An exotic atom with one τ⁻ and two K⁻ around a charge 4

One τ⁻ and two K⁻, with masses rounded to 11/3 and 1, move in the continuum around a fixed point charge, with Coulomb forces alone: H = Σ (pᵢ²/(2mᵢ) − 4/rᵢ) + Σ 1/rᵢⱼ. The K⁻ are bosons. Bound the lowest energy E.

Final and intermediate bounds are rounded outwards (lower ones down, upper ones up). Gaps come from the printed bounds.

1. No repulsion. The 1s orbitals have exponents 44/3 and 4 and energies −88/3 and −8, so E ≥ −88/3 − 2·8 = −136/3 ≥ −45.34.

2. Pair projections. By Cauchy–Schwarz, 1/rᵢⱼ is at least 1/⟨rᵢⱼ⟩ times the projector on both being in 1s. For 1s exponents a and b, ⟨r⟩ = 3/(2a) + 3/(2b) − (3a² + 7ab + 3b²)/(2(a + b)³). With lengths in units of 1/4:
τ⁻K⁻: ⟨r⟩ = 3/(22/3) + 3/2 − (3·(11/3)² + 7·(11/3) + 3·1²)/(2·(14/3)³) ≤ 1.570, and 4/1.570 ≥ 2.547
K⁻K⁻: ⟨r⟩ = 35/16 ≤ 2.188, and 4/2.188 ≥ 1.828
Leaving 1s costs at least 22 for τ⁻ and 6 for K⁻. The projectors commute, so it's enough to list the extra energy by how many of each species stay in 1s:
(1, 2): 2·2.547 + 1.828 = 6.922
(1, 1): 6 + 2.547 = 8.547
(0, 2): 22 + 1.828 = 23.828
In all other cases the excitations alone cost more than the first row. The least is at (1, 2), so E ≥ −136/3 + 6.922 ≥ −38.42.

3. A trial state. The orbital e^(−ar) has ⟨p²⟩ = a² and ⟨1/r⟩ = a, and repels e^(−br) by ab(a² + 3ab + b²)/(a + b)³. Use e^(−14.6r) for τ⁻ and e^(−2.8r) for K⁻.
τ⁻: 14.6²/(22/3) − 4·14.6 ≤ −29.33
K⁻: 2.8²/2 − 4·2.8 = −7.28
τ⁻K⁻: ⟨1/r⟩ = 14.6·2.8·(14.6² + 3·14.6·2.8 + 2.8²)/17.4³ ≤ 2.667
K⁻K⁻: ⟨1/r⟩ = 5·2.8/8 = 1.75
E ≤ −29.33 − 2·7.28 + 2·2.667 + 1.75 ≤ −36.80.

Result: −38.42 ≤ E ≤ −36.80. The gap is 19.0% of the trial energy's rise above step 1, 8.54. The trial orbitals correspond to charges of about 3.98 for τ⁻ and 2.80 for K⁻.

Second case. One τ⁻ and two K⁻, with masses rounded to 11/3 and 1, move in the continuum around a fixed point charge, with Coulomb forces alone: H = Σ (pᵢ²/(2mᵢ) − 8/rᵢ) + Σ 1/rᵢⱼ.

1. No repulsion. The 1s orbitals have exponents 88/3 and 8 and energies −352/3 and −32, so E ≥ −352/3 − 2·32 = −544/3 ≥ −181.34.

2. Pair projections. With lengths in units of 1/8:
τ⁻K⁻: ⟨r⟩ = 3/(22/3) + 3/2 − (3·(11/3)² + 7·(11/3) + 3·1²)/(2·(14/3)³) ≤ 1.570, and 8/1.570 ≥ 5.095
K⁻K⁻: ⟨r⟩ = 35/16 ≤ 2.188, and 8/2.188 ≥ 3.656
Leaving 1s costs at least 88 for τ⁻ and 24 for K⁻.
(1, 2): 2·5.095 + 3.656 = 13.846
(1, 1): 24 + 5.095 = 29.095
(0, 2): 88 + 3.656 = 91.656
In all other cases the excitations alone cost more than the first row. The least is at (1, 2), so E ≥ −544/3 + 13.846 ≥ −167.49.

3. A trial state. Use e^(−29r) for τ⁻ and e^(−7r) for K⁻.
τ⁻: 29²/(22/3) − 8·29 ≤ −117.31
K⁻: 7²/2 − 8·7 = −31.5
τ⁻K⁻: ⟨1/r⟩ = 29·7·(29² + 3·29·7 + 7²)/36³ ≤ 6.523
K⁻K⁻: ⟨1/r⟩ = 5·7/8 = 4.375
E ≤ −117.31 − 2·31.5 + 2·6.523 + 4.375 ≤ −162.88.

Result: −167.49 ≤ E ≤ −162.88. The gap is 25.0% of the trial energy's rise above step 1, 18.46. The trial orbitals correspond to charges of about 7.91 for τ⁻ and 7.00 for K⁻. Each particle outside 1s adds at least 15.2 in step 2, where (1, 1) is the cheapest of all cases, so their mean number in the ground state is at most 4.61/15.2 ≤ 0.31.

Third case. Two τ⁻ and one K⁻, with masses rounded to 11/3 and 1, move in the continuum around a fixed point charge, with Coulomb forces alone: H = Σ (pᵢ²/(2mᵢ) − 12/rᵢ) + Σ 1/rᵢⱼ. The τ⁻ are spin-½ fermions.

1. No repulsion. The 1s orbitals have exponents 44 and 12 and energies −264 and −72, so E ≥ −2·264 − 72 = −600.

2. Pair projections. With lengths in units of 1/12:
τ⁻τ⁻: ⟨r⟩ = 35/(16·(11/3)) ≤ 0.5966, and 12/0.5966 ≥ 20.113
τ⁻K⁻: ⟨r⟩ = 3/(22/3) + 3/2 − (3·(11/3)² + 7·(11/3) + 3·1²)/(2·(14/3)³) ≤ 1.570, and 12/1.570 ≥ 7.643
Leaving 1s costs at least 198 for τ⁻ and 54 for K⁻.
(2, 1): 20.113 + 2·7.643 = 35.399
(2, 0): 54 + 20.113 = 74.113
(1, 1): 198 + 7.643 = 205.643
In all other cases the excitations alone cost more than the first row. The least is at (2, 1), so E ≥ −600 + 35.399 ≥ −564.61.

3. A trial state. Use e^(−43r) for τ⁻ and e^(−10r) for K⁻, with opposite spins for the two τ⁻.
τ⁻: 43²/(22/3) − 12·43 ≤ −263.86
K⁻: 10²/2 − 12·10 = −70
τ⁻τ⁻: ⟨1/r⟩ = 5·43/8 = 26.875
τ⁻K⁻: ⟨1/r⟩ = 43·10·(43² + 3·43·10 + 10²)/53³ ≤ 9.356
E ≤ −2·263.86 − 70 + 26.875 + 2·9.356 ≤ −552.13.

Result: −564.61 ≤ E ≤ −552.13. The gap is 26.1% of the trial energy's rise above step 1, 47.87. The trial orbitals correspond to charges of about 11.7 for τ⁻ and 10.0 for K⁻. Each particle outside 1s adds at least 38.7 in step 2, where (2, 0) is the cheapest of all cases, so their mean number in the ground state is at most 12.48/38.7 ≤ 0.33.